Pair creation of bosons on a strip of three triangles

The a are boson annihilation operators. Enclose the lowest eigenvalue E₀ of
  (a) H = 6a₁†a₁ + 6a₂†a₂ + 6a₃†a₃ + 6a₄†a₄ + 6a₅†a₅ + (a₁a₂ + a₁a₃ + a₂a₃ + a₂a₄ + a₃a₄ + a₃a₅ + a₄a₅ + h.c.)
  (b) H = 9a₁†a₁ + 9a₂†a₂ + 7a₃†a₃ + 9a₄†a₄ + 9a₅†a₅ + (3a₁a₂ + 2a₁a₃ − 2a₂a₃ + 2a₂a₄ − 2a₃a₄ + 2a₃a₅ + 3a₄a₅ + h.c.)
  (c) H = 14a₁†a₁ + 14a₂†a₂ + 7a₃†a₃ + 14a₄†a₄ + 14a₅†a₅ + (4a₁a₂ + a₁a₃ + a₂a₃ − 2a₂a₄ + a₃a₄ + a₃a₅ + 4a₄a₅ + h.c.)

Bounds are rounded outwards (lower ones down, upper ones up). Percentages come from the rounded numbers as printed.

(a) Write |A|² for A†A, and share each pair term between the squares of its two sites:
  |10a₁ + a₂† + a₃†|² = 2 + 100a₁†a₁ + a₂†a₂ + a₃†a₃ + (10a₁a₂ + 10a₁a₃ + a₃†a₂ + h.c.)
  |a₁† + 10a₂ + a₃† + a₄†|² = 3 + a₁†a₁ + 100a₂†a₂ + a₃†a₃ + a₄†a₄ + (10a₁a₂ + a₃†a₁ + a₄†a₁ + 10a₂a₃ + 10a₂a₄ + a₄†a₃ + h.c.)
  |a₁† + a₂† + 10a₃ + a₄† + a₅†|² = 4 + a₁†a₁ + a₂†a₂ + 100a₃†a₃ + a₄†a₄ + a₅†a₅ + (a₂†a₁ + 10a₁a₃ + a₄†a₁ + a₅†a₁ + 10a₂a₃ + a₄†a₂ + a₅†a₂ + 10a₃a₄ + 10a₃a₅ + a₅†a₄ + h.c.)
  |a₂† + a₃† + 10a₄ + a₅†|² = 3 + a₂†a₂ + a₃†a₃ + 100a₄†a₄ + a₅†a₅ + (a₃†a₂ + 10a₂a₄ + a₅†a₂ + 10a₃a₄ + a₅†a₃ + 10a₄a₅ + h.c.)
  |a₃† + a₄† + 10a₅|² = 2 + a₃†a₃ + a₄†a₄ + 100a₅†a₅ + (a₄†a₃ + 10a₃a₅ + 10a₄a₅ + h.c.)
Subtracting these from H with weights 1/20, 1/20, 1/20, 1/20, 1/20 leaves R, where
  20R = −14 + 18a₁†a₁ + 17a₂†a₂ + 16a₃†a₃ + 17a₄†a₄ + 18a₅†a₅ − (a₂†a₁ + a₃†a₁ + 2a₄†a₁ + a₅†a₁ + 2a₃†a₂ + a₄†a₂ + 2a₅†a₂ + 2a₄†a₃ + a₅†a₃ + a₅†a₄ + h.c.).
Its quadratic part is diagonally dominant, hence nonnegative, so E₀ ≥ −7/10 = −0.7.

For an upper bound, take (12 − a₁†a₂† − a₁†a₃† − a₂†a₃† − a₂†a₄† − a₃†a₄† − a₃†a₅† − a₄†a₅†)|0⟩. With amplitudes v₀ and vᵢⱼ, pair couplings g and frequencies ω, the energy is 2v₀Σ gᵢⱼvᵢⱼ + Σ (ωᵢ + ωⱼ)vᵢⱼ² over the squared norm. So ⟨H⟩ = [24·(−7) + 12 + 12 + 12 + 12 + 12 + 12 + 12]/151 = −84/151 ≤ −0.5562.

Hence −0.7 ≤ E₀ ≤ −0.5562, a gap of 26% of the trial energy's depth below the vacuum (at 0). Numerically (uncertified) E₀ ≈ −0.6114, so the lower bound has 62% of the slack.

(b) Take
  |16a₁ + 3a₂† + 2a₃†|² = 13 + 256a₁†a₁ + 9a₂†a₂ + 4a₃†a₃ + (48a₁a₂ + 32a₁a₃ + 6a₃†a₂ + h.c.)
  |3a₁† + 16a₂ − 2a₃† + 2a₄†|² = 17 + 9a₁†a₁ + 256a₂†a₂ + 4a₃†a₃ + 4a₄†a₄ + (48a₁a₂ − 6a₃†a₁ + 6a₄†a₁ − 32a₂a₃ + 32a₂a₄ − 4a₄†a₃ + h.c.)
  |a₁† − a₂† + 6a₃ − a₄† + a₅†|² = 4 + a₁†a₁ + a₂†a₂ + 36a₃†a₃ + a₄†a₄ + a₅†a₅ − (a₂†a₁ − 6a₁a₃ + a₄†a₁ − a₅†a₁ + 6a₂a₃ − a₄†a₂ + a₅†a₂ + 6a₃a₄ − 6a₃a₅ + a₅†a₄ + h.c.)
  |2a₂† − 2a₃† + 16a₄ + 3a₅†|² = 17 + 4a₂†a₂ + 4a₃†a₃ + 256a₄†a₄ + 9a₅†a₅ − (4a₃†a₂ − 32a₂a₄ − 6a₅†a₂ + 32a₃a₄ + 6a₅†a₃ − 48a₄a₅ + h.c.)
  |2a₃† + 3a₄† + 16a₅|² = 13 + 4a₃†a₃ + 9a₄†a₄ + 256a₅†a₅ + (6a₄†a₃ + 32a₃a₅ + 48a₄a₅ + h.c.)
Subtracting these from H with weights 1/32, 1/32, 1/6, 1/32, 1/32 leaves R, where
  96R = −244 + 53a₁†a₁ + 41a₂†a₂ + 48a₃†a₃ + 41a₄†a₄ + 53a₅†a₅ + (16a₂†a₁ + 18a₃†a₁ − 2a₄†a₁ − 16a₅†a₁ − 6a₃†a₂ − 16a₄†a₂ − 2a₅†a₂ − 6a₄†a₃ + 18a₅†a₃ + 16a₅†a₄ + h.c.).
Its quadratic part is diagonally dominant, hence nonnegative, so E₀ ≥ −61/24 ≥ −2.5417.

For an upper bound, take (8 − a₁†a₂† − a₁†a₃† + a₂†a₃† − a₂†a₄† + a₃†a₄† − a₃†a₅† − a₄†a₅†)|0⟩. So ⟨H⟩ = [16·(−16) + 18 + 16 + 16 + 18 + 16 + 16 + 18]/71 = −138/71 ≤ −1.9436.

Hence −2.5417 ≤ E₀ ≤ −1.9436, a gap of 31% of the trial energy's depth below the vacuum (at 0). Numerically E₀ ≈ −2.4034, so the upper bound has 77% of the slack.

(c) Take
  |26a₁ + 4a₂† + a₃†|² = 17 + 676a₁†a₁ + 16a₂†a₂ + a₃†a₃ + (104a₁a₂ + 26a₁a₃ + 4a₃†a₂ + h.c.)
  |4a₁† + 26a₂ + a₃† − 2a₄†|² = 21 + 16a₁†a₁ + 676a₂†a₂ + a₃†a₃ + 4a₄†a₄ + (104a₁a₂ + 4a₃†a₁ − 8a₄†a₁ + 26a₂a₃ − 52a₂a₄ − 2a₄†a₃ + h.c.)
  |a₁† + a₂† + 12a₃ + a₄† + a₅†|² = 4 + a₁†a₁ + a₂†a₂ + 144a₃†a₃ + a₄†a₄ + a₅†a₅ + (a₂†a₁ + 12a₁a₃ + a₄†a₁ + a₅†a₁ + 12a₂a₃ + a₄†a₂ + a₅†a₂ + 12a₃a₄ + 12a₃a₅ + a₅†a₄ + h.c.)
  |−2a₂† + a₃† + 26a₄ + 4a₅†|² = 21 + 4a₂†a₂ + a₃†a₃ + 676a₄†a₄ + 16a₅†a₅ − (2a₃†a₂ + 52a₂a₄ + 8a₅†a₂ − 26a₃a₄ − 4a₅†a₃ − 104a₄a₅ + h.c.)
  |a₃† + 4a₄† + 26a₅|² = 17 + a₃†a₃ + 16a₄†a₄ + 676a₅†a₅ + (4a₄†a₃ + 26a₃a₅ + 104a₄a₅ + h.c.)
Subtracting these from H with weights 1/52, 1/52, 1/24, 1/52, 1/52 leaves R, where
  312R = −508 + 203a₁†a₁ + 179a₂†a₂ + 288a₃†a₃ + 179a₄†a₄ + 203a₅†a₅ − (13a₂†a₁ + 24a₃†a₁ − 35a₄†a₁ + 13a₅†a₁ + 12a₃†a₂ + 13a₄†a₂ − 35a₅†a₂ + 12a₄†a₃ + 24a₅†a₃ + 13a₅†a₄ + h.c.).
Its quadratic part is diagonally dominant, hence nonnegative, so E₀ ≥ −127/78 ≥ −1.6283.

For an upper bound, take (16 − 2a₁†a₂† − a₁†a₃† − a₂†a₃† + a₂†a₄† − a₃†a₄† − a₃†a₅† − 2a₄†a₅†)|0⟩. So ⟨H⟩ = [32·(−22) + 28·4 + 21 + 21 + 28 + 21 + 21 + 28·4]/269 = −368/269 ≤ −1.3680.

Hence −1.6283 ≤ E₀ ≤ −1.3680, a gap of 19% of the trial energy's depth below the vacuum (at 0). Numerically E₀ ≈ −1.5222, so the upper bound has 59% of the slack.